Quantum Max Cut on a graph with 6 vertices and 8 edges, with weights

On 6 qubits, hᵢⱼ = (1 − SWAPᵢⱼ)/2 projects on a singlet. Bound the top eigenvalue λ of Σ w hᵢⱼ over the 8 edges:
w = 2 on 1–4, 3–4, 4–6, 5–6
w = 1 on 1–2, 2–3, 2–6, 4–5

Bounds are rounded outwards (lower ones down, upper ones up). Percentages come from the printed bounds, and the share of λ that the matching achieves is rounded down.

Any state's score bounds λ from below. A maximum cut, {1,3,6} | {2,4,5}, misses 4–5, and scores 11/2 as a product state. Singlets on the matching 1–2, 3–4, 5–6 leave 1/4 on the other edges, and score 5 + 7/4 = 6.75.

From above, a star of d edges has Σh ≤ (d+1)/2, so the positive parts of 2⟨h⟩ − 1 form a fractional matching. Its dual, yᵢ + yⱼ ≥ w with y = 2 on {4,5} and 1 on {2} (0 elsewhere), gives λ ≤ (12 + 5)/2 = 8.5.

Squares of Hermitian operators are nonnegative, and expand by h² = h and {hᵢⱼ, hᵢₖ} = (hᵢⱼ + hᵢₖ − hⱼₖ)/2.
  (7 − 4(h₁₂ + h₂₃) − 2h₂₆)² = 49 − 28(h₁₂ + h₂₃) − 16h₂₆ − 8h₁₃ − 4(h₁₆ + h₃₆), weight 11
  (5 − 3(h₁₄ + h₃₄) − h₄₆)² = 25 − 15(h₁₄ + h₃₄) − 6h₄₆ − 4.5h₁₃ − 1.5(h₁₆ + h₃₆), weight 9
  (8 − 5(h₁₄ + h₃₄) − h₄₆)² = 64 − 40(h₁₄ + h₃₄) − 10h₄₆ − 12.5h₁₃ − 2.5(h₁₆ + h₃₆), weight 12
  (9 − 2h₂₆ − 3h₄₆ − 7h₅₆)² = 81 − 22h₂₆ − 31.5h₄₆ − 59.5h₅₆ − 3h₂₄ − 7h₂₅ − 10.5h₄₅, weight 6
  (3 − 2(h₄₅ + h₄₆ + h₅₆))² = 9 − 6(h₄₅ + h₄₆ + h₅₆), weight 42
The weighted sum is ≥ 0, with constant 11×49 + 9×25 + 12×64 + 6×81 + 42×9 = 2396. Dropping non-edges, each coefficient of −h should reach 308w:
  1–2, 2–3: 11×28 = 308
  1–4, 3–4: 9×15 + 12×40 = 615, short by 1 each
  2–6: 11×16 + 6×22 = 308
  4–5: 6×10.5 + 42×6 = 315
  4–6: 9×6 + 12×10 + 6×31.5 + 42×6 = 615, short by 1
  5–6: 6×59.5 + 42×6 = 609, short by 7
Since h ≤ 1, λ ≤ (2396 + 10)/308 < 7.8117.

Diagonalization certifies 7.68614 ≤ λ ≤ 7.68615. Measured from the lower end, the stars are 11% off and these squares 1.6%. At level k of a hierarchy, a semidefinite program finds the best sum of squares of degree-k polynomials in Paulis or swaps:
  Pauli level 1 (11 moments): λ ≤ 10.5001, 37% off
  swap level 1 (38 moments): λ ≤ 7.68615, <0.001% off
  Pauli level 2 (38 moments): λ ≤ 7.68615, <0.001% off
  swap level 2 (47 moments, 0.2 s): λ ≤ 7.68615, <0.001% off

Total spin 3 scores 0. For each lower total spin S, the top eigenvalue, and its bound from swap level 1 with ⟨hS²⟩ = S(S+1)⟨h⟩ imposed:
  S = 2, irrep [5,1], dimension 6 − 1 = 5: x/2 ≈ 4.686, where x² − 13x + 34 = 0; bound 4.687
  S = 1, irrep [4,2], dimension 15 − 6 = 9: 6.779; bound 6.782
  S = 0, irrep [3,3], dimension 20 − 15 = 5: x/2 ≈ 7.686, where x² − 25x + 148 = 0; bound 7.687
Only S = 0 has a bound reaching λ.

By the printed squares alone, the matching achieves 6.75/7.8117 ≥ 86.4% of λ.